Cutting a C₁₄H₁₄ cation with one hexagon into fragments: lower bounds in the Hubbard model

The neutral parent is C₁₄H₁₄, with the SMILES [CH2]C1=CC(=C)C(=C(C=C)C=C)C([CH2])=C1. Its 14 carbons, numbered in that order, have one π orbital each, and the 14 bonds are 1–2–3–4–5, 6–7–8–9, 10–11, 12–13, 2–14, 4–6, 6–12, 7–10 and 12–14. The Hamiltonian is H = −t Σ hᵢⱼ + U Σ nᵢ↑nᵢ↓, where hᵢⱼ = Σσ (c†ᵢσ cⱼσ + h.c.) hops along a bond. Here t = 1 and U = 2, so energies are in units of t.

We bound E₀, the lowest energy of this finite lattice model with 13 π electrons, using interacting pieces of at most six atoms.

Bounds are rounded outwards (lower ones down, upper ones up, after a tiny safety margin that can shift even round values), unless marked “about”. Gaps and percentages come from the printed numbers.

From above, the best determinant found, with Sᶻ = 3/2, gives −11.053 and a matrix-product state of bond dimension 200 gives E₀ ≤ −11.830, with a hopping energy of −15.6. For a lower bound, put xᵢ = nᵢ − 1 and qᵢ = xᵢ²/2. Since Σxᵢ = −1, the on-site terms equal 2Σqᵢ − 1, and any multiple μ(Σxᵢ + 1) can be subtracted. If H is cut into pieces, E₀ is at least the sum of their lowest eigenvalues, each taken over all electron numbers N and spins S (Anderson's bound).

Start with the bonds. Each term is shared equally among those of the 14 pieces that contain it. Here μ = −1.8, which leaves a constant of 0.8. Like pieces share a row.

piece | how many | N, S | energy ≥
−h₁₂ + 2q₁ + (2/3)q₂ + 1.8x₁ + 0.6x₂ | 3 | 2, 0 | −1.622
−h₂₃ + (2/3)q₂ + q₃ + 0.6x₂ + 0.9x₃ | 6 | 2, 0 | −1.641
−h₄₆ + (2/3)(q₄ + q₆) + 0.6(x₄ + x₆) | 3 | 2, 0 | −1.695
−h₈₉ + q₈ + 2q₉ + 0.9x₈ + 1.8x₉ | 2 | 1, 1/2 | −1.620

So E₀ ≥ 0.8 − 3×1.622 − 6×1.641 − 3×1.695 − 2×1.620 = −22.237. The pieces' ground states disagree: ⟨q₂⟩ is 0.203 in {2, 3} but 0.217 in {1, 2} (the symmetry-averaged trial state has 0.200). Moving a little of a term to the piece where it contributes the higher energy raises the sum.

The next table tunes the shares, then adds a free-electron piece that spans the whole graph (its minimum is −Σ|one-electron levels|), and then lets overlapping pieces trade terms Sᵢ·Sⱼ, xᵢxⱼ and longer hops that cancel in the sum. Each entry has its own tuned μ. A piece that lies inside a larger one is dropped. A linking piece is a bond that those rings miss, with its neighbours if that makes at most six.

pieces | how many | atoms in each | equal | tuned | free piece | trades | gap/hopping energy | seconds
bonds | 14 | 2 | −21.98 | −21.77 | −14.96 | −14.96 | 20% | 2.2
stars (an atom and its neighbours) | 9 | 3–4 | −14.08 | −12.96 | −12.93 | −12.80 | 6.2% | 3.5
connected triples | 19 | 3 | −15.93 | −15.12 | −13.74 | −13.67 | 12% | 3.2
hexagons with linking pieces | 7 | 4–6 | −14.20 | −12.85 | −12.83 | −12.56 | 4.7% | 18
connected sets of four | 29 | 4 | −16.22 | −12.94 | −12.90 | −12.73 | 5.8% | 10
bonds with all their neighbours | 9 | 5–6 | −14.34 | −12.68 | −12.67 | −12.39 | 3.6% | 21

For the bonds with all their neighbours, the three steps remove 66%, 0.4% and 11% of the equal shares' gap. Without the free piece, the tuned bonds do worse than simply dropping U, which gives about −16.65.

Here is a whole certificate on the bonds with all their neighbours, with the shares from the column “tuned” rounded. Here μ = −0.49, which leaves a constant of −0.51. Copies are images under the symmetries of H. A piece's slack is its mean in the symmetry-averaged trial state less its bound.

piece | copies | N, S | energy ≥ | slack
−0.5h₁₂ − 0.54h₂₃ − 0.44h₂,₁₄ − 0.12h₃₄ + q₁ + q₂ + 0.92q₃ + 0.29q₁₄ + 0.245x₁ + 0.235x₂ + 0.14x₃ + 0.05x₄ + 0.1x₁₄ | 2 | 4, 1 | −1.334 | 0.099
−0.02h₂₃ − 0.1(h₃₄ + h₄₅) − 0.06h₄₆ + 0.15q₃ + 0.18q₄ + 0.19q₅ + 0.01q₆ + 0.01(x₂ + x₆) + 0.02x₃ + 0.04(x₄ + x₅) | 2 | 4, 0 | −0.243 | 0.024
−0.78h₃₄ − 0.9h₄₅ − 0.79h₄₆ − 0.21h₆₇ − 0.15h₆,₁₂ + 0.64q₃ + 1.81(q₄ + q₅) + 0.83q₆ + 0.04q₇ + 0.01q₁₂ + 0.23x₃ + 0.41x₄ + 0.45x₅ + 0.17x₆ + 0.03x₇ − 0.01x₁₂ | 2 | 5, 1/2 | −2.381 | 0.182
−0.01x₆ + 0.01x₇ | 1 | 2, 0 | −0.021 | 0.021
−0.29h₆₇ − 0.8h₇₈ − 0.2h₇,₁₀ − h₈₉ + 0.16q₆ + 0.96q₇ + 1.89q₈ + 2q₉ + 0.11q₁₀ + 0.07x₆ + 0.21x₇ + 0.49(x₈ + x₉) | 2 | 4, 0 | −2.135 | 0.128

So E₀ ≥ −0.51 − 2×1.334 − 2×0.243 − 2×2.381 − 0.021 − 2×2.135 = −12.717. The slacks of all copies add up to 0.887, which is this certificate's gap, and 41% of that lies in the piece on {3, 4, 5, 6, 7, 12} and its image. The best entry in the table of all the cuts gives −12.39 ≤ E₀ ≤ −11.830.